Extinction rate of a population with dormancy

Each site of an infinite chain is empty (0) or holds a particle (active, A, or dormant, D). Strings of adjacent sites change as follows:
A → 0 at rate 1
A → D at rate 0.5
D → A at rate 0.5
A0 → AA and 0A → AA at rate 0.25 each
AA → AD and AA → DA at rate 1.5 each
Bound the gap α above the empty state: the supremum of the rates at which the mean particle number decays exponentially from every finite start.

Bounds are rounded outwards (lower ones down, upper ones up). Percentages come from the printed bounds.

Let [w] count the occurrences of a pattern w, with * for any site, and let a prime denote the expected rate of change. Empty sites can be eliminated, as in [A0] = [A] − [AA] − [AD]. Then
[A]′ = −[A] + 0.5[D] − 3.5[AA] − 0.25[AD] − 0.25[DA]
[D]′ = 0.5[A] − 0.5[D] + 3[AA]
[AA]′ = 0.5[A] − 6.5[AA] + 0.25[AD] + 0.25[DA] + 0.5[A*A] − 3.5[AAA] − 0.5[ADA]
[AD]′ = 2[AA] − 2[AD] + 0.5[DD] + 0.25[A*D] + 1.5[AAA] − 1.75[AAD] − 0.25[ADD]
[DA]′ = 2[AA] − 2[DA] + 0.5[DD] + 1.5[AAA] + 0.25[D*A] − 1.75[DAA] − 0.25[DDA]
[DD]′ = 0.5[AD] + 0.5[DA] − [DD] + 1.5[AAD] + 1.5[DAA]

Lower bounds. These equations need not close. It is enough to find a combination F, at least a multiple of the particle number, with F′ ≤ −γF in every finite configuration; then α ≥ γ.
- F = 4[A] + 5[D] has F′ = −1.5[A] − 0.5[D] + [AA] − [AD] − [DA]. On the configurations A, D, AA, AD, DA, DD, −F′/F is 0.38, 0.10, 0.25, 0.33, 0.33, 0.10. In general −F′ − 0.1F = 0.1[A] + [0A] + [AD] + 2[DA] ≥ 0, so α ≥ 0.1.
- F = 65[A] + 100[D] + 3[AA] − 13[AD] − 14[DA] − 16[DD] = 54[A] + 84[D] + 11[0A] + 13[0D] + 14[AA] + 3[D0] has F′ = −13.5[A] − 17.5[D] − [AA] + 2.5[AD] + 4.5[DA] + 2.5[DD] + 1.5[A*A] − 3.25[A*D] − 51[AAA] − 1.25[AAD] − 1.5[ADA] + 3.25[ADD] − 3.5[D*A] + 0.5[DAA] + 3.5[DDA]. On the configurations A, D, AA, AD, DA, DD, −F′/F is 0.21, 0.18, 0.21, 0.19, 0.18, 0.18. In general −F′ − 0.17F = 0.04[A] + 0.5[D] + 3.81[AA] + 0.22[DD] + 1.21[00A] + 0.91[0A0] + 0.91[0AD] + 0.29[A00] + 3.54[A0D] + 48.59[AAA] + 4.5[AAD] + 4.71[D0A] + 2.09[DAA] ≥ 0, so α ≥ 0.17.

Upper bounds. Ending the process once its particles span more than 2 sites only speeds the decay. The shapes A, D, AA, AD, DA, DD then have the generator G = [[−2,0.5,0.5,0,0,0], [0.5,−0.5,0,0,0,0], [2,0,−6.5,2,2,0], [0,1,0.5,−2.25,0,0.5], [0,1,0.5,0,−2.25,0.5], [0,0,0,0.5,0.5,−1]]. The vector f = (33, 64, 53, 67, 67, 88) has −Gf = (7.5, 15.5, 10.5, 16.25, 16.25, 21) ≤ 0.243f, so α ≤ 0.243. Widths 1, 2, 3, 5, 7 with f optimized give 0.349, 0.240, 0.202, 0.1851, 0.18312 (the last in 2 s).

An F with F′ ≥ −γF likewise gives α ≤ γ. Linear programs over the patterns up to each length, verified in integers, give:
length | α ≥ | α ≤ | seconds
1 | 0.102 | 0.293 | 0.2
2 | 0.1773 | 0.206 | 0.2
3 | 0.18265 | 0.1870 | 0.3
4 | 0.18286 | 0.1840 | 0.7
5 | 0.18286 | 0.18323 | 9

So 0.18286 ≤ α ≤ 0.18312, a width of 0.14% of the upper bound. Counts of single sites reach 56% of the upper bound.